Rydberg blockade on an 18-site patch of the square lattice, at detuning Δ = 0

18 atoms sit on a square grid of spacing 1 (dots are empty):
  .  .  1  .  .
  .  2  3  4  .
  5  6  7  8  9
 10 11 12 13 14
  . 15 16 17  .
  .  . 18  .  .
A radius of 1.6 blockades 49 pairs. No such pair may be doubly excited. In units of half the Rabi frequency, H = −Σ σˣᵢ − Δk on the allowed configurations, where k counts excited atoms and Δ = 0. Bound the lowest energy E₀.

Bounds, including those on Hψ/ψ, ⟨k⟩ and the cliques' levels, are rounded outwards (lower ones down, upper ones up). Widths come from the printed bounds.

Keeping the blockade only inside the cliques {1,2}, {3,4,7,8}, {5,6,10,11}, {9,14}, {12,13,16,17}, {15,18} enlarges the space, which can only lower the energy. Each clique is then a superatom whose drive grows as √size, with lowest level −√4 = −2 and −√2 > −1.415, so E₀ ≥ −3×2 − 3×1.415 = −10.245.

Off-diagonal elements are ≤ 0, so E₀ ≥ min Hψ/ψ for any ψ > 0 (Barta). The N(k) configurations with k excitations leave at most F(k) atoms free to be excited. Take ψ = 0.58ᵏ. Then Hψ/ψ (last column) is lowest for an excited set that leaves the most free:
k | N | such a set | its free atoms | F | −k/0.58 − 0.58F ≥
0 | 1 | {} | {1…18} | 18 | −10.44
1 | 18 | {1} | {5…18} | 14 | −9.85
2 | 104 | {1,5} | {7,8,9,12…18} | 10 | −9.25
3 | 232 | {1,5,7} | {9,14…18} | 6 | −8.66
4 | 185 | {1,5,7,9} | {15,16,17,18} | 4 | −9.22
5 | 40 | {1,5,7,9,15} | {17} | 1 | −9.21
6 | 2 | {1,5,7,9,15,17} | {} | 0 | −10.35
So this ψ gives E₀ ≥ −10.44. From above, ψ = 0.5ᵏ weights the rows by N×0.25ᵏ ≈ 1, 4.50, 6.50, 3.63, 0.723, 0.0391, 0.000488. The unrounded weights give ⟨k⟩ ≥ 1.920, so E₀ ≤ −(2/0.5)⟨k⟩ ≤ −7.68.

Now let ψ be any function of k. Barta gives E₀ ≥ −9.18 if every ratio r(k) = ψ(k+1)/ψ(k) has F(k)r(k) ≤ 9.18 − k/r(k−1). Rounding each down:
  r(0) = 9.18/18 → 0.51
  r(1) = (9.18 − 1/0.51)/14 → 0.5156
  r(2) = (9.18 − 2/0.5156)/10 → 0.5301
  r(3) = (9.18 − 3/0.5301)/6 → 0.5867
  r(4) = (9.18 − 4/0.5867)/4 → 0.5905
  r(5) = (9.18 − 5/0.5905)/1 → 0.7125
and finally 9.18 − 6/0.7125 ≈ 0.76 ≥ 0. This is a tridiagonal eigenproblem with squared off-diagonals (k+1)F(k) = 18, 28, 30, 24, 20, 6. Rayleigh's upper bound replaces F(k) by its mean (k+1)N(k+1)/N(k), giving 18, 2²×104/18 ≈ 23.1, 3²×232/104 ≈ 20.1, 4²×185/232 ≈ 12.8, 5²×40/185 ≈ 5.41, 6²×2/40 ≈ 1.80.

Or each excited atom brings its own factor:
atoms | neighbours | factor | true occupation ≈
1, 18 | 1: {2,3,4} | 0.7 | 0.22
5, 9, 10, 14 | 5: {2,6,10,11} | 0.59 | 0.16
2, 4, 15, 17 | 2: {1,3,5,6,7} | 0.64 | 0.10
3, 16 | 3: {1,2,4,6,7,8} | 0.32 | 0.07
6, 8, 11, 13 | 6: {2,3,5,7,10,11,12} | 0.39 | 0.05
7, 12 | 7: {2,3,4,6,8,11,12,13} | 0.58 | 0.09
Of the 582 configurations, none is worse than the first of these three:
  {1,6,8,16} excited, none free: −1/0.7 − 2/0.39 − 1/0.32 ≥ −9.682
  {1,6,8,15,17} excited, none free: −1/0.7 − 2/0.39 − 2/0.64 ≥ −9.682
  none excited, all free: −2×0.7 − 4×0.64 − 2×0.32 − 4×0.59 − 4×0.39 − 2×0.58 ≥ −9.680
So E₀ ≥ −9.682, against −10.44 with one factor.

Barta's and Rayleigh's bounds, each optimized separately, with parameters counted after symmetry and widths relative to the 7.8734 that driving provably gains:
  ψ(k), from the two tridiagonal eigenvalues (6 parameters): [−9.1773, −7.7105], 19%
  a factor per excited atom (6 parameters): [−9.6757, −7.8227], 24%
  × a function of k (11 parameters): [−8.6417, −7.8363], 10%
  × a factor per free atom (17 parameters): [−8.0620, −7.8701], 2.4%
  × pair factors at distance 2 in the blockade graph (32 parameters): [−7.9697, −7.8711], 1.3%
  eigenvector (all 582 configurations): [−7.8735, −7.8734]

Eigenvectors also give E₀ ≥ −7.3921 at Δ = −0.25 and −8.4038 at 0.25. By concavity in Δ, the ground state's ⟨k⟩ lies between 4(7.8734 − 7.3921) = 1.9252 and 4(8.4038 − 7.8734) = 2.1216.